10 + 1 unequal charges on the sphere S² with the long-range repulsion −r

11 classical particles lie on the unit sphere in ℝ³: 10 of kind A with charge q = 1 and 1 of kind B with charge q = 4. A pair at chord distance r has the energy qq′ times −r. Enclose the lowest total energy E₀.

Bounds are rounded outwards (lower ones down, upper ones up). Unless stated otherwise, gaps come from the printed bounds, and shares of the gap are rounded so that they add up.

With t = x·y = 1 − r²/2, two unit charges have f(t) = −(2 − 2t)^(1/2). The zonal polynomials of S² are P₁ = t, P₂ = (3t² − 1)/2, P₃ = (5t³ − 3t)/2, P₄ = (35t⁴ − 30t² + 3)/8, … By the addition theorem, Σ_ij z_i z_j P_k(t_ij) ≥ 0 for any weights z.

First take z = q. Then any h = Σ c_k P_k ≤ f with c₁, c₂, … ≥ 0 gives E₀ ≥ [196c₀ − 26h(1)]/2, as Σq = 14 and Σq² = 26. That is the Delsarte–Yudin problem for M = 98/13 ≈ 7.538 equal particles. If their low multipoles vanished, a particle's partners would have Σ t^j = M⟨t^j⟩ − 1, with the uniform average ⟨t^j⟩, that is −1, 1.5128, −1, 0.5077, … The best h of degree m touches f at the nodes t of their Gauss or Radau rule, with weights w, and proves 13 Σ w f. The table uses the unrounded t and w.
m | t (w) | f(t) | lower bound
1 | −0.153 (6.54) | −1.519 | −129.08
2 | −1 (1.47), 0.093 (5.07) | −2.000, −1.347 | −126.98
3 | −0.757 (2.38), 0.192 (4.16) | −1.874, −1.272 | −126.70

A single h touches f at the same t for all pairs, whatever their charges. Instead give pairs of the kinds a and b their own h_ab = c_ab + Σ G_k[a, b] P_k ≤ f. If the matrices G_k are positive semidefinite, each multipole term T_k = ½ Σ_ij q_i q_j G_k[a_i, a_j] P_k(t_ij) is nonnegative, and E is a constant plus Σ_pairs qq′(f − h_ab) + Σ T_k. A certificate of degree 4, checked in interval arithmetic, is
h_AA = −1.34306 + 0.776 P₁ + 0.1552 P₂ + 0.0498 P₃ + 0.0136 P₄
h_AB = −1.3818 + 0.6826 P₁ + 0.0614 P₂ − 0.0088 P₃ − 0.0065 P₄
The lone B has no pair of its own, and G_k[B, B] = 0.6005, 0.0243, 0.0016, 0.0032. The G_k pass an exact positivity test, with determinants 4.5×10⁻⁵, 1.4×10⁻⁶, 2.2×10⁻⁶, 1.3×10⁻⁶. The constant is qq′c_ab for each pair, less ½q² Σ_k G_k[a, a] for each particle:
E₀ ≥ 45 × (−1.34306) + 40 × (−1.3818) − 5 × 0.9946 − 8 × 0.6296 = −125.7195.

Semidefinite programs give the best certificates. The middle columns are the dual optimum's nearest shell with at least 0.05 partners, as t (partners), and are uncertified.
degree | A around A | A around B | lower bound | seconds
1 | 0.019 (9) | −0.342 (10) | −128.57 | 0.04
2 | 0.321 (7.05) | −0.282 (8.87) | −126.415 | 0.06
4 | 0.548 (4.25) | −0.142 (7.02) | −125.7158 | 0.1
5 | 0.561 (3.99) | −0.117 (6.66) | −125.6952 | 0.1
9 | 0.564 (3.92) | −0.117 (6.66) | −125.6939 | 0.2
16 | 0.564 (3.92) | −0.117 (6.66) | −125.6939 | 0.3

The best of 800 numerical descents (point group Cs) has its nearest pairs in these ranges (up to four in a row).
pairs | t (partners) | energy of all such pairs
A around A | 0.66 to 0.54 (3.2), 0.45 (0.4), 0.28 (0.4), 0.08 (0.4) | −60.3767
A around B | −0.07 to −0.12 (4), −0.19 to −0.23 (3), −0.84 to −0.85 (3) | −65.3016
So −125.6939 ≤ E₀ ≤ −125.6783. Relative to the correlation energy (the 12.34 saved over random positions), the gap is 8.3% with a single h of degree 3, and with matrices 23% at degree 1, 6.0% at 2, 0.30% at 4, 0.14% at 5, 0.13% at 9 and 0.13% at 16.

From unrounded values, the last gap comes from f − h on AA pairs (31%), T₅ (22%), f − h on AB pairs (14%), T₄ (14%) and other terms, each no larger (19% in all). In the degree-16 certificate, the top eigenvectors of G₁, G₂, …, times the charges, weight a B 3.5, 1.52, −0.67, −1.57 times as much as an A, against the charge ratio 4.